Spin-polarized electrons in a Landau level at ν = 3/7 with V₁ and V₃ repulsion: bounds in the thermodynamic limit

Spin-polarized electrons are restricted to a Landau level of the infinite plane, at filling ν = 3/7. Pairs of relative angular momentum m have the energies V₁ = 0.5 and V₃ = 1, and the others none. The magnetic length is 1. Bound e, the least energy per particle of a translation-invariant state.

Bounds are rounded outwards (lower ones down, upper ones up). Gaps come from the printed numbers.

Uniform Hartree–Fock has e₀ = 2ν Σ V_m = 9/7. Fourier components b_G of the local filling add Σ b_G² U(G)/(2ν), where U = 4 Σ V_m L_m(G²) exp(−G²/2) = (6 − 14 G² + 6 G⁴ − (2/3) G⁶) exp(−G²/2). These periodic states (the crystals are triangular), averaged over translations, bound e from above. Each shows its first shells with |b_G| > 0.002, with U at the unrounded G, and r collects the other shells and the rounding.
Stripes of wave number 1.15, G ≈ 1.15, 2.30, 3.45: e₀ + (7/6)·[2·0.310²·(−1.839) + 2·0.069²·0.082 + 2·0.083²·(−1.132) + r] ≤ 0.855, with r ≈ −0.0015.
Electron crystal, G ≈ 1.76, 3.05, 3.53: e₀ + (7/6)·[6·0.196²·0.092 + 6·0.046²·(−1.354) + 6·0.013²·(−1.041) + r] ≤ 1.290, with r ≈ 0.0003.
Two-electron bubbles, G ≈ 1.25, 2.16, 2.49: e₀ + (7/6)·[6·0.178²·(−1.732) + 6·0.022²·0.348 + 6·0.051²·(−0.418) + r] ≤ 0.849, with r ≈ −0.04.
Three-electron bubbles, G ≈ 1.02, 1.76, 2.04: e₀ + (7/6)·[6·0.174²·(−1.672) + 6·0.030²·0.092 + 6·0.054²·0.450 + r] ≤ 0.913, with r ≈ −0.0248.

The pair projector on m has the Fourier transform 4π L_m(q²) exp(−q²/2), with Laguerre's L_m. A positive-definite interaction costs at least its Hartree energy less its self-energy, which for that projector is ν − (−1)^m per particle. Pairs with even m don't occur, so their energies can be changed freely, and the others can be lowered. So use any pair energies w_m with w_m ≤ V_m for odd m and P(x) = Σ w_m L_m(x) ≥ 0 for x = q² ≥ 0. Then e ≥ −(4/7) Σ_even w_m + (10/7) Σ_odd w_m.
With w₀, …, w₄ = 0.934, 0.5, 0.373, 0.198, 0.099, Σ w_m L_m(x) = 2.104 − 2.236 x + 1.561 x²/2! − 0.594 x³/3! + 0.099 x⁴/4!. An exact root count shows P ≥ 0, with local minima of 0.00066 at q ≈ 1.53 and 0.015 at q ≈ 3.11. So e ≥ (−4/7)·1.406 + (10/7)·0.698 ≥ 0.193.

The table gives the best such bound, with w_m to six places, as more m are used, so its rows are separate certificates that can beat the more coarsely rounded working above. It also describes the dual optimum (uncertified): the rings where P = 0, which carry all its structure factor, and its pairs per particle in each channel, which would be 6/7 without correlations.
m ≤ | e ≥ | gap | first rings, q | pairs, m = 1, 3, … | time
0 | 0.000 | 194% | – | – | 5 ms
2 | 0.000 | 194% | – | – | 60 ms
4 | 0.194 | 150% | 1.53, 3.11 | 0.39, 0 | 0.2 s
6 | 0.194 | 150% | 1.53, 3.11 | 0.39, 0, 3.09 | 0.2 s
8 | 0.194 | 150% | 1.52, 3.11 | 0.39, 0, 3.09, 0.45 | 0.2 s
12 | 0.213 | 146% | 1.49, 2.79, 3.25 | 0.43, 0, 2.73, 0.56 | 0.2 s
20 | 0.218 | 144% | 1.48, 2.87, 3.38 | 0.44, 0, 2.59, 0.83 | 0.4 s
32 | 0.219 | 144% | 1.48, 2.83, 3.12 | 0.44, 0, 2.58, 0.85 | 0.7 s
So 0.219 ≤ e ≤ 0.849, with the lower bound from the row m ≤ 32, whose own certificate isn't printed. Gaps are shares of e₀ − 0.849 ≈ 0.437, and include the trial state's error.

Other fillings, with m ≤ 20:
ν | e ≥ | e ≤ | best state tried
1/6 | 0.000 | 0 | Laughlin 1/5 with quasiholes
1/4 | 0.000 | 0.275 | two-electron bubbles
1/3 | 0.031 | 0.449 | two-electron bubbles
2/5 | 0.160 | 0.717 | two-electron bubbles
1/2 | 0.373 | 1.102 | stripes of wave number 1.15